Stacking of close-packed layers, with J₁, J₂, J₃, J₄ and K

An infinite stack of close-packed layers has each layer in position A, B or C, unlike the one below. Let σᵢ = +1 if the step to layer i is A→B, B→C or C→A, and −1 otherwise. The energy is the sum over i of w = −J₁σᵢ₋₁σᵢ − J₂σᵢ₋₂σᵢ − J₃σᵢ₋₃σᵢ − J₄σᵢ₋₄σᵢ − Kσᵢ₋₅σᵢ₋₄σᵢ₋₁σᵢ. Bound the least energy per layer, E₀, over all sequences, for (J₁, J₂, J₃, J₄, K) = (−7, 8, 4, −2, −4), (3, 2, −1, −3, −1) and (−6, −3, 4, 2, −2).

Call a layer h if its two neighbours have the same position, and c otherwise. Then σ changes sign exactly at the h layers, so the letters fix every term. A sequence is a walk v → v′ on 16 states, the last four symbols, and w(x) is the cost of appending x. For any function u, u(v′) − u(v) telescopes, so E₀ ≥ min [w + u(v′) − u(v)] over all steps. Any cycle's mean cost is an upper bound, and the best u reaches the minimum mean cycle.

For (−7, 8, 4, −2, −4), no step is cheaper than appending h to chch, so E₀ ≥ −7 − 8 − 4 − 2 − 4 = −25. Howard's policy iteration chooses one step p from each state, at first the cheapest. It keeps the best cycle, reroutes the states that miss it, and solves u(v) = w − (cycle mean) + u(v′) along p. The next round takes the steps of least w + u(v′). The table gives each round's p, after rerouting, and its u.

v | w(c) | w(h) | p₁ | u₁ | p₂ | u₂ | p₃ | u₃
cccc | 1 | −1 | h | −32 | h | 0 | h | 0
ccch | 21 | −21 | h | −36 | h | −7 | h | −7
cchc | 5 | −5 | h | −32 | h | 0 | h | 0
cchh | 17 | −17 | h | −20 | h | 6 | h | 6
chcc | −3 | 3 | c | −32 | c | 6 | c | 6
chch | 25 | −25 | h | −32 | h | −3 | h | −3
chhc | 9 | −9 | h | −28 | h | 4 | h | 4
chhh | 13 | −13 | h | −8 | h | 15 | h | 15
hccc | −7 | 7 | c | −34 | c | 1 | c | 1
hcch | 13 | −13 | h | −28 | h | 1 | h | 1
hchc | −3 | 3 | c | −30 | c | 11 | h | 8
hchh | 9 | −9 | h | −12 | h | 14 | h | 14
hhcc | −11 | 11 | c | −40 | c | −2 | c | −2
hhch | 17 | −17 | h | −24 | h | 5 | h | 5
hhhc | 1 | −1 | h | −20 | c | 7 | c | 7
hhhh | 5 | −5 | h | 0 | c | 20 | c | 20

Gaps are relative to the full range of the energy per layer, from the minimum to the maximum mean cycle, 22.
Round 1: repeating (h) = 2H gives E₀ ≤ −5. The worst step, hhhc → hhcc, gives E₀ ≥ 1 − 40 + 20 = −19, a gap of 64%.
Round 2: repeating (hhhhcccc) = 24R gives E₀ ≤ −8. The worst step, hchc → chch, gives E₀ ≥ 3 − 3 − 11 = −11, a gap of 14%.
Round 3: repeating (hhhhcccc) = 24R gives E₀ ≤ −8. Take u = u₃. Then no excess Δ = w + u(v′) − u(v) + 8 is negative:

v | u | Δ(c) | Δ(h)
cccc | 0 | 9 | 0
ccch | −7 | 36 | 0
cchc | 0 | 19 | 0
cchh | 6 | 23 | 0
chcc | 6 | 0 | 6
chch | −3 | 44 | 0
chhc | 4 | 11 | 0
chhh | 15 | 13 | 0
hccc | 1 | 0 | 7
hcch | 1 | 20 | 0
hchc | 8 | 3 | 0
hchh | 14 | 7 | 0
hhcc | −2 | 0 | 22
hhch | 5 | 28 | 0
hhhc | 7 | 0 | 5
hhhh | 20 | 0 | 3

Δ vanishes along hhhh → hhhc → hhcc → hccc → cccc → ccch → cchh → chhh → hhhh, which repeats (cccchhhh), the polytype 24R with layers ABCABCBCBCABCACACABCABAB, so E₀ = (2K − J₂)/2 = −8. No other cycle ties. A cheapest fault, …(cccchhhh) h (cccchhhh)…, pays 3 on hhhh → hhhh. Now vary J₂ alone. As E₀ is concave, certificates at the crossings and limits (not shown) prove the whole table.

a ground state | E₀ | range
(ch) = 4H | 6 + J₂ | J₂ ≤ −59/2
(chchh) = 10H | (3J₂ − 29)/5 | −59/2 ≤ J₂ ≤ −19/2
(chh) = 9R | (J₂ − 25)/3 | −19/2 ≤ J₂ ≤ 26/5
(cccchhhh) = 24R | (−8 − J₂)/2 | 26/5 ≤ J₂ ≤ 14
(h) = 2H | 3 − J₂ | J₂ ≥ 14

For (3, 2, −1, −3, −1), no step is cheaper than appending c to hchc, so E₀ ≥ −3 − 2 − 1 − 3 − 1 = −10.

v | w(c) | w(h) | p₁ | u₁ | p₂ | u₂ | p₃ | u₃ | p₄ | u₄
cccc | 0 | 0 | c | 0 | h | 4/3 | h | 0 | h | 0
ccch | −4 | 4 | c | −20 | c | −4/3 | c | −4 | c | −4
cchc | −8 | 8 | c | −16 | c | 0 | c | −4 | c | −4
cchh | 4 | −4 | h | −20 | h | 16/3 | h | 0 | h | 0
chcc | −6 | 6 | c | −8 | h | 16/3 | c | 0 | c | 0
chch | 2 | −2 | h | −20 | h | 8 | c | 0 | c | 0
chhc | −2 | 2 | c | −12 | h | 16/3 | h | 4 | c | 0
chhh | −2 | 2 | c | −16 | c | 20/3 | c | 0 | c | 0
hccc | −2 | 2 | c | −2 | h | 10/3 | c | 2 | c | 2
hcch | −6 | 6 | c | −22 | c | −10/3 | c | −6 | c | −6
hchc | −10 | 10 | c | −18 | c | −2 | c | −6 | c | −6
hchh | 2 | −2 | h | −18 | h | 22/3 | h | 2 | h | 2
hhcc | −8 | 8 | c | −10 | h | 22/3 | c | −2 | c | −2
hhch | 0 | 0 | c | −18 | c | 2/3 | c | −2 | c | −2
hhhc | −4 | 4 | c | −14 | c | 6 | c | −2 | c | −2
hhhh | −4 | 4 | c | −18 | c | 14/3 | c | −2 | c | −2

Gaps are relative to the full range, 10.
Round 1: repeating (c) = 3C gives E₀ ≤ 0. The worst step, cccc → ccch, gives E₀ ≥ −20, a gap of 200%.
Round 2: repeating (chc) = 6H gives E₀ ≤ −8/3. The worst step, hhcc → hccc, gives E₀ ≥ −8 + 10/3 − 22/3 = −12, a gap of 93%.
Round 3: repeating (hcccc) = 10H gives E₀ ≤ −4. The worst step, chhc → hhcc, gives E₀ ≥ −2 − 2 − 4 = −8, a gap of 40%.
Round 4: repeating (hcccc) = 10H gives E₀ ≤ −4. Take u = u₄. Then no excess Δ = w + u(v′) − u(v) + 4 is negative:

v | u | Δ(c) | Δ(h)
cccc | 0 | 4 | 0
ccch | −4 | 0 | 12
cchc | −4 | 0 | 16
cchh | 0 | 8 | 0
chcc | 0 | 0 | 4
chch | 0 | 0 | 4
chhc | 0 | 0 | 4
chhh | 0 | 0 | 4
hccc | 2 | 0 | 0
hcch | −6 | 0 | 16
hchc | −6 | 0 | 20
hchh | 2 | 4 | 0
hhcc | −2 | 0 | 8
hhch | −2 | 0 | 8
hhhc | −2 | 0 | 8
hhhh | −2 | 0 | 8

Δ vanishes along ccch → cchc → chcc → hccc → ccch, which repeats (ccch), the polytype 8H with layers ABCABACB, so E₀ = (J₃ + 2J₄ − J₁ − 2K)/2 = −4. Other cycles, such as (cccch) = 10H, have no excess either. In all, 6 steps on 5 states lie on such cycles. The largest eigenvalue of their adjacency matrix is the root 1.1673 of x⁵ − x − 1, whose logarithm, 0.155, is the residual entropy per layer. Now vary J₃ alone.

a ground state | E₀ | range
(cch) = 6H | (3J₃ − 5)/3 | J₃ ≤ −11/3
(ccch) = 8H | (J₃ − 7)/2 | −11/3 ≤ J₃ ≤ −1
(cccch) = 10H | (J₃ − 19)/5 | −1 ≤ J₃ ≤ 7/3
(c) = 3C | −1 − J₃ | J₃ ≥ 7/3

For (−6, −3, 4, 2, −2), no step is cheaper than appending h to cchc, so E₀ ≥ −6 − 3 − 4 − 2 − 2 = −17.

v | w(c) | w(h) | p₁ | u₁
cccc | 5 | −5 | h | 4
ccch | 11 | −11 | h | 2
cchc | 17 | −17 | h | −8
cchh | −1 | 1 | c | 6
chcc | 9 | −9 | h | 4
chch | 7 | −7 | h | 2
chhc | 13 | −13 | h | 0
chhh | 3 | −3 | h | 14
hccc | 1 | −1 | h | 8
hcch | 7 | −7 | h | 6
hchc | 13 | −13 | h | −4
hchh | −5 | 5 | c | 2
hhcc | 5 | −5 | h | 8
hhch | 3 | −3 | h | 6
hhhc | 9 | −9 | h | 4
hhhh | −1 | 1 | c | 10

Round 1: repeating (hhc) = 9R gives E₀ ≤ −7. Take u = u₁. Then no excess Δ = w + u(v′) − u(v) + 7 is negative:

v | u | Δ(c) | Δ(h)
cccc | 4 | 12 | 0
ccch | 2 | 8 | 0
cchc | −8 | 36 | 0
cchh | 6 | 0 | 16
chcc | 4 | 20 | 0
chch | 2 | 8 | 0
chhc | 0 | 28 | 0
chhh | 14 | 0 | 0
hccc | 8 | 4 | 0
hcch | 6 | 0 | 0
hchc | −4 | 28 | 0
hchh | 2 | 0 | 24
hhcc | 8 | 12 | 0
hhch | 6 | 0 | 0
hhhc | 4 | 20 | 0
hhhh | 10 | 0 | 8

Δ vanishes along hchh → chhc → hhch → hchh, which repeats (chh), the polytype 9R with layers ABCBCACAB, so E₀ = (J₁ + J₂ − 3J₃ + J₄ + K)/3 = −7. Other cycles, such as (chchh) = 10H, have no excess either. In all, 6 steps on 5 states lie on such cycles. The largest eigenvalue of their adjacency matrix is the root 1.1939 of x⁵ − x² − 1, whose logarithm, 0.177, is the residual entropy per layer. Now vary J₂ alone.

a ground state | E₀ | range
(ch) = 4H | J₂ | J₂ ≤ −13
(chchh) = 10H | (3J₂ − 26)/5 | −13 ≤ J₂ ≤ −3
(chh) = 9R | (J₂ − 18)/3 | −3 ≤ J₂ ≤ 3
(h) = 2H | −2 − J₂ | J₂ ≥ 3